Charge transfer with three strictly correlated electrons on 9 sites of a simple cubic lattice

A finite lattice model has three electrons, at most one per site. The sites are A (0,0,0), B (0,0,1), C (3,0,0), D (4,0,0), E (3,1,0), F (2,0,1), G (2,1,1), H (3,1,1), J (4,1,1). The Coulomb pair energy 60/r is rounded to w = 60, 42, 35, 30, 27, 24, 20, 19, 18, 15, 15, 14 at squared distances r² = 1, 2, 3, 4, 5, 6, 9, 10, 11, 16, 17, 18. For 0 ≤ x ≤ 0.45 the mean occupations are ρ = A 0.2, B 0.85 − x, C 0.85 − x, D 0.3, E 0.45 − x, F 0.25, G 0.05 + x, H 0.05 + x, J x. A plan is a mixture of configurations (lists of occupied sites) with these means, and V(x) is the least mean repulsion of any plan.

The pair energies are
   B  C  D  E  F  G  H  J
A 60 20 15 19 27 24 18 14
B    19 15 18 30 27 19 15
C       60 60 42 35 42 35
D          42 27 24 35 42
E             35 42 60 42
F                60 42 27
G                   60 30
H                      60

Lower bounds. For a potential u on the sites, let c be the least of repulsion minus summed u over the 84 configurations. Averaging over a plan gives V(x) ≥ c + Σ u_i ρ_i(x), a line of slope u_G + u_H + u_J − u_B − u_C − u_E. Each u below is optimal at the stated x, and a configuration that attains c is in brackets.
1. At x = 0, u = (30, 32, 47, 25, 28, 22, 12, 11, 0) has c = 99 − 109 = −10 (ABC) and Σuρ = 99.9 − 84x, so V ≥ 89.9 − 84x.
2. At x = 0.45, u = (0, 4, 32, 21, 36, 39, 39, 42, 27) has c = 68 − 66 = 2 (AFJ) and Σuρ = 66.9 + 36x, so V ≥ 68.9 + 36x.
3. Lines 1 and 2 cross at x ≈ 0.18, where u = (0, 2, 43, 23, 35, 31, 21, 20, 9) has c = 89 − 74 = 15 (ACF) and Σuρ = 70.7 − 30x, so V ≥ 85.7 − 30x.
4. Lines 1 and 3 cross at x ≈ 0.08, where u = (0, 2, 56, 34, 37, 31, 21, 20, 9) has c = 89 − 87 = 2 (ACF) and Σuρ = 85.95 − 45x, so V ≥ 87.95 − 45x.
5. Lines 2 and 3 cross at x ≈ 0.25, where u = (0, 3, 39, 24, 37, 38, 34, 33, 22) has c = 63 − 58 = 5 (ADG) and Σuρ = 72.4 + 10x, so V ≥ 77.4 + 10x.
6. Lines 3 and 5 cross at x ≈ 0.21, where u = (0, 2, 39, 23, 35, 31, 25, 24, 13) has c = 79 − 64 = 15 (ACG) and Σuρ = 67.7 − 14x, so V ≥ 82.7 − 14x.
7. Lines 2 and 5 cross at x ≈ 0.33, where u = (0, 3, 36, 25, 36, 38, 34, 37, 26) has c = 63 − 59 = 4 (ADG) and Σuρ = 69.9 + 22x, so V ≥ 73.9 + 22x.
8. Lines 5 and 6 cross at x ≈ 0.22, where u = (0, 2, 39, 23, 35, 37, 31, 30, 19) has c = 79 − 70 = 9 (ACG) and Σuρ = 69.8 + 4x, so V ≥ 78.8 + 4x.
9. Lines 5 and 7 cross at x ≈ 0.29, where u = (0, 3, 37, 24, 37, 38, 34, 35, 24) has c = 63 − 58 = 5 (ADG) and Σuρ = 70.8 + 16x, so V ≥ 75.8 + 16x.
10. Lines 2 and 7 cross at x ≈ 0.36, where u = (0, 3, 32, 21, 36, 38, 38, 41, 26) has c = 63 − 59 = 4 (ADG) and Σuρ = 65.7 + 34x, so V ≥ 69.7 + 34x.
11. Lines 5 and 8 cross at x ≈ 0.23, where u = (0, 2, 39, 23, 37, 37, 33, 32, 21) has c = 79 − 72 = 7 (ACG) and Σuρ = 70.9 + 8x, so V ≥ 77.9 + 8x.
12. Lines 7 and 9 cross at x ≈ 0.32, where u = (0, 3, 36, 23, 36, 38, 34, 35, 24) has c = 63 − 57 = 6 (ADG) and Σuρ = 69.2 + 18x, so V ≥ 75.2 + 18x.

Upper bounds. At both ends, and wherever the highest line changes, a plan attains it:
x = 0: 0.3 BCE + 0.15 ACF + 0.15 BCD + 0.15 BDE + 0.1 BCF + 0.05 ABC + 0.05 BCG + 0.05 BCH costs 0.3·97 + 0.15·89 + 0.15·94 + 0.15·75 + 0.1·91 + 0.05·99 + 0.05·81 + 0.05·80 = 89.9.
Lines 1 and 4, x = 1.95/39 = 0.05: 0.2 ACF + 0.2 BCE + 0.2 BDE + 0.1 BCD + 0.1 BCG + 0.1 BCH + 0.05 BCF + 0.05 BCJ costs 0.2·89 + 0.2·97 + 0.2·75 + 0.1·94 + 0.1·81 + 0.1·80 + 0.05·91 + 0.05·69 = 85.7.
Lines 4 and 3, x = 2.25/15 = 0.15: 0.2 BCH + 0.2 BDE + 0.15 ACF + 0.15 BCG + 0.15 BCJ + 0.1 DEF + 0.05 ACG costs 0.2·80 + 0.2·75 + 0.15·89 + 0.15·81 + 0.15·69 + 0.1·104 + 0.05·79 = 81.2.
Lines 3 and 6, x = 3/16 = 0.1875: 0.2375 BCH + 0.1875 BCJ + 0.15 BCG + 0.1375 DEF + 0.0875 ACG + 0.0875 BDE + 0.075 ADF + 0.0375 AEF costs 0.2375·80 + 0.1875·69 + 0.15·81 + 0.1375·104 + 0.0875·79 + 0.0875·75 + 0.075·69 + 0.0375·81 = 80.075.
Lines 6 and 8, x = 3.9/18 = 13/60: 4/15 BCH + 13/60 BCJ + 1/6 DEF + 0.15 BCG + 7/60 ADG + 1/15 AEF + 1/60 ADF costs (4/15)·80 + (13/60)·69 + (1/6)·104 + 0.15·81 + (7/60)·63 + (1/15)·81 + (1/60)·69 = 239/3.
Lines 8 and 11, x = 0.9/4 = 0.225: 0.275 BCH + 0.2 BCJ + 0.15 ADG + 0.15 DEF + 0.125 BCG + 0.05 AEF + 0.025 BEF + 0.025 CFJ costs 0.275·80 + 0.2·69 + 0.15·63 + 0.15·104 + 0.125·81 + 0.05·81 + 0.025·83 + 0.025·104 = 79.7.
Lines 11 and 5, x = 0.5/2 = 0.25: 0.3 BCH + 0.2 ADG + 0.15 BCJ + 0.1 BEF + 0.1 DEF + 0.05 BCG + 0.05 CFJ + 0.05 CGJ costs 0.3·80 + 0.2·63 + 0.15·69 + 0.1·83 + 0.1·104 + 0.05·81 + 0.05·104 + 0.05·100 = 79.9.
Lines 5 and 9, x = 1.6/6 = 4/15: 19/60 BCH + 0.2 ADG + 7/60 BCJ + 7/60 BEF + 1/12 CGJ + 1/15 CFJ + 1/15 DEF + 1/30 BDG costs (19/60)·80 + 0.2·63 + (7/60)·69 + (7/60)·83 + (1/12)·100 + (1/15)·104 + (1/15)·104 + (1/30)·66 = 1201/15.
Lines 9 and 12, x = 0.6/2 = 0.3: 0.35 BCH + 0.2 ADG + 0.1 BDG + 0.1 CFJ + 0.1 EFJ + 0.05 BCJ + 0.05 BEF + 0.05 CGJ costs 0.35·80 + 0.2·63 + 0.1·66 + 0.1·104 + 0.1·104 + 0.05·69 + 0.05·83 + 0.05·100 = 80.6.
Lines 12 and 7, x = 1.3/4 = 0.325: 0.375 BCH + 0.15 ADG + 0.15 BDG + 0.125 EFJ + 0.075 CFJ + 0.075 CGJ + 0.05 AFJ costs 0.375·80 + 0.15·63 + 0.15·66 + 0.125·104 + 0.075·104 + 0.075·100 + 0.05·68 = 81.05.
Lines 7 and 10, x = 4.2/12 = 0.35: 0.35 BCH + 0.15 BDG + 0.15 CGJ + 0.1 ADG + 0.1 AFJ + 0.1 EFJ + 0.05 DFH costs 0.35·80 + 0.15·66 + 0.15·100 + 0.1·63 + 0.1·68 + 0.1·104 + 0.05·104 = 81.6.
Lines 10 and 2, x = 0.8/2 = 0.4: 0.3 BCH + 0.15 AGJ + 0.15 BDG + 0.15 CGJ + 0.15 DFH + 0.05 AFJ + 0.05 EFJ costs 0.3·80 + 0.15·68 + 0.15·66 + 0.15·100 + 0.15·104 + 0.05·68 + 0.05·104 = 83.3.
x = 0.45: 0.25 BCH + 0.25 DFH + 0.2 AGJ + 0.15 CGJ + 0.1 BGJ + 0.05 BDG costs 0.25·80 + 0.25·104 + 0.2·68 + 0.15·100 + 0.1·72 + 0.05·66 = 85.1.
Mixing neighbouring plans attains it in between, so V is exact throughout. Its greatest sag below its end-to-end chord is 7.92, and relative to that the largest gap was 66% with 2 lines, 24% with 3 or 4, 5.3% with 5 or 6, 1.9% with 7 or 8, 1.1% with 9 and 0.42% with 10 or 11.

At a kink two potentials are optimal, so their difference stops a combination of counts n from fluctuating:
x | slope | in every optimal plan
0.05 | −84 → −45 | n(AB) = 1
0.15 | −45 → −30 | 13n(C) + 11n(D) + 2n(E) = 13, and also n(CD) = 1
0.1875 | −30 → −14 | n(GHJ) − n(C) = 0
13/60 | −14 → 4 | n(FGHJ) = 1
0.225 | 4 → 8 | n(EGHJ) = 1
0.25 | 8 → 10 | n(ACE) = 1
4/15 | 10 → 16 | n(HJ) − n(C) = 0
0.3 | 16 → 18 | n(CDE) = 1
0.325 | 18 → 22 | n(DHJ) = 1
0.35 | 22 → 34 | n(GH) − n(CD) = 0
0.4 | 34 → 36 | n(ACDE) = 1
For any bias b between −84 and −45, V(x) − bx is least at x = 0.05.